Moment bounds for a linear bridge between formally t₂g² and t₂g⁴ ions

The cluster has eight orbitals and 10 electrons, with model parameters in eV:
- ion A: orbitals xz, yz and xy at ε = −0.2, with xy raised by 0.5; U = 4, J = 0.8
- ligand L: orbitals x and y at ε = −6; U = 3, J = 0.6
- ion B: orbitals xz, yz and xy at ε = −6.4, with xy raised by 0.5; U = 4, J = 0.8
Each atom has Σ εᵢnᵢ + U Σ nᵢ↑nᵢ↓, plus Kanamori's (U − 5J/2)nᵢnⱼ − 2J Sᵢ·Sⱼ + J(c†ᵢ↑c†ᵢ↓cⱼ↓cⱼ↑ + h.c.) for each pair of its orbitals. The hopping −t Σσ (c†ᵢσ cⱼσ + h.c.) has t = 0.5 for A(xz)–L(x), A(yz)–L(y), B(xz)–L(x) and B(yz)–L(y).

E(S) is this finite model's lowest energy with total spin S, measured from −22.3 eV, the rounded minimum without hopping. Do high-degree operators on single atoms or bilinears between atoms give the better lower bound?

Bounds are rounded outwards (lower ones down, upper ones up). Gaps and percentages come from the printed numbers, and those marked ≤ are rounded up.

Writing n(s) for n electrons with spin s, the interacting atoms have these lowest energies at and near their fillings:
- A: 1(1/2) at −0.2; 2(0) at 2.8; 2(1) at 1.2; 3(1/2) at 6.957; 3(3/2) at 4.7
- L: 2(0) at −9.6; 2(1) at −10.8; 3(1/2) at −12; 4(0) at −12
- B: 3(1/2) at −11.643; 3(3/2) at −13.9; 4(0) at −10.146; 4(1) at −11.5; 5(1/2) at −7.5

Without hopping, a lowest state has 2(1) on A, 4(0) on L and 4(1) on B, at 1.2 − 12 − 11.5. With it, numerical eigenvectors give E(0) ≤ −0.14553, E(1) ≤ −0.14439, E(2) ≤ −0.14209 and E(3) ≤ 0.8477. For certified lower bounds we minimize ⟨H⟩ over symmetric moments that make ⟨X†Y⟩ positive semidefinite for X and Y in one list for the whole cluster, in a state annihilated by Σnᵢ − 10, by the total Sᶻ − S and S⁺, and by operators that lead to an impossible sector. The list always has 1, c, c† and the bilinears within each atom.

One route adds the bilinears between atoms, which gives the D, Q and G conditions. The other makes each interacting atom's density matrix positive, and adds the spin-½ parts of its cubic operators c†cc and quintic ones c†c†ccc, with adjoints, in which just one orbital, a hopping one, appears an odd number of times. For example, with A's orbitals numbered in order, the commutator of c₁↑ with that atom's energy is −0.2c₁↑ + 4n₁↓c₁↑ + 1.6n₂↑c₁↑ + 2.4n₂↓c₁↑ − 0.8S⁻₂c₁↓ + 0.8c†₁↓c₂↓c₂↑ + 1.6n₃↑c₁↑ + 2.4n₃↓c₁↑ − 0.8S⁻₃c₁↓ + 0.8c†₁↓c₃↓c₃↑. Spin dressing adds Sᶻc↑ + S⁻c↓, with an ion's spin and another atom's hopping electron.

constraints | moments for each S | seconds | E(0) ≥ | E(1) ≥ | E(2) ≥ | gap/|E(0)|
atomic density matrices | 119, 235, 235 | 0.9 | −0.417 | −0.384 | −0.2017 | 187%
those + cubic | 260, 517, 517 | 1.9 | −0.1989 | −0.1895 | −0.1496 | 37%
those + cubic + quintic | 1331, 2659, 2659 | 50 | −0.1889 | −0.1828 | −0.1494 | 30%
DQG | 157, 366, 366 | 0.9 | −0.1702 | −0.1663 | −0.14214 | 17%
DQG + atomic density matrices | 197, 445, 445 | 2.0 | −0.1487 | −0.14535 | −0.14214 | 2.2%
both routes | 1373, 2797, 2797 | 58 | −0.1470 | −0.14470 | −0.14212 | 1.0%
both + spin dressing | 1555, 3209, 3209 | 100 | −0.14640 | −0.14469 | −0.14212 | 0.60%

For the singlet, which hopping takes down to −0.146 eV, the atomic route leaves 1.8 times the gap that DQG does. The trial states put the triplet 1.14 meV above the singlet, and the table proves at least 0.84 meV. These are some uncertified optimal moments for S = 0, each rounded on its own, where a hop is Σσ (c†c + h.c.).

mean of | first row | with cubic | DQG | last row | trial state, symmetrized
electrons in A(xz) | 1.000 | 0.998 | 0.975 | 1.006 | 1.006
electrons in A(xy) | 0.119 | 0.054 | 0.197 | 0.001 | 0.0003
electrons in L(x) | 1.940 | 1.973 | 1.981 | 1.985 | 1.985
electrons in B(xz) | 1.500 | 1.502 | 1.445 | 1.508 | 1.508
electrons in B(xy) | 1.000 | 1.000 | 1.000 | 1.000 | 1.000
spin squared on A | 2.208 | 2.055 | 2.193 | 1.982 | 1.982
spin squared on B | 2.000 | 1.994 | 2.174 | 1.979 | 1.979
hop A(xz)–L(x) | 0.488 | 0.256 | 0.183 | 0.169 | 0.167
hop L(x)–B(xz) | 0.345 | 0.166 | 0.163 | 0.128 | 0.127
spin product of A and B | −2.059 | −2.005 | −2.170 | −1.969 | −1.970

Scaling every hopping changes the comparison as follows.

S | factor | E(S) ≤ | with cubic | gap | DQG | gap
0 | 0.25 | −0.0090 | −0.0118 | 31% | −0.0168 | 87%
0 | 0.5 | −0.0361 | −0.0475 | 32% | −0.0460 | 27%
0 | 2 | −0.6688 | −0.957 | 43% | −0.817 | 22%
0 | 4 | −3.6914 | −4.150 | 12% | −3.819 | 3.5%
1 | 0.25 | −0.0090 | −0.0111 | 23% | −0.0167 | 86%
1 | 0.5 | −0.0360 | −0.0449 | 25% | −0.0457 | 27%
1 | 2 | −0.6221 | −0.897 | 44% | −0.758 | 22%
1 | 4 | −3.5529 | −4.024 | 13% | −3.658 | 3.0%
2 | 0.25 | −0.009010 | −0.00942 | 4.6% | −0.009012 | ≤0.03%
2 | 0.5 | −0.035935 | −0.0377 | 4.9% | −0.035939 | ≤0.02%
2 | 2 | −0.54596 | −0.6247 | 14% | −0.54663 | 0.12%
2 | 4 | −2.9604 | −3.294 | 11% | −2.9649 | 0.15%